Handy–Bessis bounds for the well x⁴ − x² − 3x

A particle on the whole line has H = ½p² + V, with V = x⁴ − x² − 3x and ħ = m = 1. Bound the lowest level, E₀.

Bounds, including derived ones, are rounded outwards (lower ones down, upper ones up). Widths come from the printed numbers.

The lowest state has no node, so μₜ = ∫xᵗψ dx are the moments of a positive measure. For a test function h, (H − E)h = R with
  R = −0.5h″ + (x⁴ − x² − 3x − E)h.
At E = E₀, ∫Rψ dx = 0. Taking h = xᵗ gives
  μₜ₊₄ − μₜ₊₂ − 3μₜ₊₁ − Eμₜ − 0.5t(t − 1)μₜ₋₂ = 0
With μ₀ = 1, in terms of E, μ₁, μ₂ and μ₃,
  μ₄ = E + 3μ₁ + μ₂
  μ₅ = Eμ₁ + 3μ₂ + μ₃
  μ₆ = 1 + E + 3μ₁ + μ₂ + Eμ₂ + 3μ₃
  μ₇ = 3E + 12μ₁ + Eμ₁ + 6μ₂ + μ₃ + Eμ₃

Their Hankel matrix must be positive. For instance,
  μ₂μ₄ − μ₃² = Eμ₂ + 3μ₁μ₂ + μ₂² − μ₃² ≥ 0
  μ₄μ₆ − μ₅² = E + E² + 3μ₁ + 6Eμ₁ + μ₂ + 2Eμ₂ + E²μ₂ + 3Eμ₃ + 9μ₁² − E²μ₁² + 6μ₁μ₂ − 3Eμ₁μ₂ + 9μ₁μ₃ − 2Eμ₁μ₃ − 8μ₂² + Eμ₂² − 3μ₂μ₃ − μ₃² ≥ 0
Where that fails, some h has R > 0, which the integral above forbids at E₀. At E = −2.5,
  h = x⁴ − 4x³ + 2x² + 3x + 5
  h″ = 12x² − 24x + 4
  R = x⁸ − 4x⁷ + x⁶ + 4x⁵ + 17.5x⁴ − 19x³ − 15x² + 4.5x + 10.5
R is positive, with minimum 0.19 at x ≈ 1.09. As h > 0 too, the local energy E + R/h exceeds E, and E₀ > −2.5 (Barta).
At E = −1,
  h = x⁸ − 13x⁶ + 52x⁴ + 8x³ − 40x² − 70x − 17
  h″ = 56x⁶ − 390x⁴ + 624x² + 48x − 80
  R = x¹² − 14x¹⁰ − 3x⁹ + 66x⁸ + 47x⁷ − 133x⁶ − 234x⁵ + 246x⁴ + 198x³ − 125x² − 43x + 23
R is positive, with minimum 0.58 at x ≈ 1.51. Here h changes sign at x ≈ −0.288 and 1.95. Kept only where h < 0, so that hR < 0, the test function is a trial state of energy below E, so E₀ < −1.
The table has the best bounds found as more moments are used, each with an exactly checked h. Diagonalization guides the search for E. The interval's width is relative to the first excitation energy, E₁ − E₀ ≈ 2.70.

moments up to | matrix size | E₀ | width | seconds
x⁴ | 3 | ≥ −3.1 | — | 0.02
x⁶ | 4 | ≥ −3.1 | — | 0.02
x⁸ | 5 | ≥ −2.2 | — | 0.03
x¹⁰ | 6 | [−2.0, 0.1] | 0.78 | 0.04
x¹² | 7 | [−1.79, −1.10] | 0.26 | 0.04
x¹⁴ | 8 | [−1.51, −1.14] | 0.14 | 0.04
x¹⁶ | 9 | [−1.51, −1.36] | 0.056 | 0.05
x²⁰ | 11 | [−1.425, −1.398] | 0.010 | 0.07
x²⁴ | 13 | [−1.4163, −1.4122] | 0.0015 | 0.1
x²⁸ | 15 | [−1.41542, −1.41480] | 2.3×10⁻⁴ | 0.1
x³² | 17 | [−1.41513, −1.415039] | 3.4×10⁻⁵ | 0.2
x⁴⁰ | 21 | [−1.41506403, −1.4150623] | 6.4×10⁻⁷ | 0.4

Any positive factor may multiply both the measure and the test function, which changes the recursion. With moments up to x¹⁶, and factors scaled to the diagonalized state's size:

factor | E₀ | width
exp(−0.1x²) | [−1.48, −1.365] | 0.043
exp(−0.3x²) | [−1.433, −1.373] | 0.022
exp(−0.6x²) | [−1.426, −1.400] | 0.0096

With the factor exp(−0.6x²),
  R = −0.5h″ + 1.2xh′ + (x⁴ − 1.72x² − 3x + 0.6 − E)h
  μₜ₊₄ − 1.72μₜ₊₂ − 3μₜ₊₁ + [0.6(2t + 1) − E]μₜ − 0.5t(t − 1)μₜ₋₂ = 0
At E = −1.8,
  h = x⁶ − 4x⁵ + 6x³ + 10x² + 5x + 5
  h′ = 6x⁵ − 20x⁴ + 18x² + 20x + 5
  h″ = 30x⁴ − 80x³ + 36x + 20
  R = x¹⁰ − 4x⁹ − 1.72x⁸ + 9.88x⁷ + 31.6x⁶ − 38.92x⁵ − 45.2x⁴ + 37.4x³ + 24.4x² − 15x + 2
R is positive, with minimum 0.15 at x ≈ 0.237. Also h > 0, so E₀ > −1.8.
At E = −0.9,
  h = x⁶ + 10x⁵ + 50x⁴ − 70x³ − 70x² − 100x − 20
  h′ = 6x⁵ + 50x⁴ + 200x³ − 210x² − 140x − 100
  h″ = 30x⁴ + 200x³ + 600x² − 420x − 140
  R = x¹⁰ + 10x⁹ + 48.28x⁸ − 90.2x⁷ − 177.3x⁶ − 54.6x⁵ + 610.4x⁴ − 75x³ − 238.6x² + 40
R is positive, with minimum 2.5 at x ≈ 0.568. Here h changes sign at x ≈ −0.227 and 1.90, so E₀ < −0.9.

moments up to | E₀ with this factor | width | seconds
x⁴ | ≥ −3.5 | — | 0.01
x⁶ | [−2.2, 1.6] | 1.4 | 0.02
x⁸ | [−2.2, −0.8] | 0.52 | 0.02
x¹⁰ | [−1.66, −1.02] | 0.24 | 0.03
x¹² | [−1.48, −1.25] | 0.085 | 0.04
x¹⁴ | [−1.47, −1.396] | 0.027 | 0.04
x¹⁶ | [−1.426, −1.400] | 0.0096 | 0.05
x²⁰ | [−1.4173, −1.4144] | 0.0011 | 0.07
x²⁴ | [−1.41519, −1.41488] | 1.1×10⁻⁴ | 0.1
x²⁸ | [−1.415073, −1.415041] | 1.2×10⁻⁵ | 0.2
x³² | [−1.4150658, −1.4150627] | 1.1×10⁻⁶ | 0.2
x⁴⁰ | [−1.41506360, −1.41506356] | 1.5×10⁻⁸ | 0.4

E₀ is concave in the coefficient of x⁴ in V, with slope ⟨x⁴⟩. The same method gives E₀ ≥ −1.4629884 at 0.97 and E₀ ≥ −1.3692357 at 1.03. The chords to E₀ ≤ −1.41506356 at 1 put ⟨x⁴⟩ in [1.527, 1.598], and diagonalization gives 1.562.

Perturbation theory about the oscillator 0.72x², whose lowest state is exp(−0.6x²), multiplies that state by 1 + h₁ + h₂ + …, with
  h₁ = (600x + 47x² − 50x⁴)/240
  h₂ = (−654000x + 3487510x² − 92400x³ + 105631x⁴ − 540000x⁵ + 7700x⁶ + 22500x⁸)/1036800
Its partial sums, of the terms as rounded, compare with the best bounds on E₀ as follows.

order | energy term | sum | (sum − nearer bound)/(E₁ − E₀)
0 and 1 | 97/240 ≈ 0.40 | 0.40 | 0.67
2 | ≈ −3.36 | −2.96 | −0.57
3 | ≈ 4.39 | 1.43 | 1.1
4 | ≈ −24.14 | −22.71 | −7.9
5 | ≈ 186.53 | 163.82 | 61

Let E* be the lowest level for V = x⁴ − x² − 1.5x. With test functions exp(−0.6x²) h,
  R = −0.5h″ + 1.2xh′ + (x⁴ − 1.72x² − 1.5x + 0.6 − E)h
  μₜ₊₄ − 1.72μₜ₊₂ − 1.5μₜ₊₁ + [0.6(2t + 1) − E]μₜ − 0.5t(t − 1)μₜ₋₂ = 0
  μ₄ = −0.6 + E + 1.5μ₁ + 1.72μ₂
  μ₅ = −1.8μ₁ + Eμ₁ + 1.5μ₂ + 1.72μ₃
  μ₆ = (−40 + 2150E + 3225μ₁ − 52μ₂ + 1250Eμ₂ + 1875μ₃)/1250
At E = −1,
  h = x² + 2x + 2
  h′ = 2x + 2
  h″ = 2
  R = x⁶ + 2x⁵ + 0.28x⁴ − 4.94x³ − 2.44x² + 2.6x + 2.2
R is positive, with minimum 0.70 at x ≈ 0.999. Also h > 0, so E* > −1.
At E = 0.2,
  h = x⁴ − 1.6x² − 3x − 1.7
  h′ = 4x³ − 3.2x − 3
  h″ = 12x² − 3.2
  R = x⁸ − 3.32x⁶ − 4.5x⁵ + 6.252x⁴ + 7.56x³ − 3.056x² − 2.25x + 0.92
R is positive, with minimum 0.11 at x ≈ 0.414. Here h changes sign at x ≈ −0.765 and 1.91, so E* < 0.2.
Moments up to x⁴⁰ put E* in [−0.22269783, −0.22269781], and E* − E₀ in [1.19236573, 1.19236579].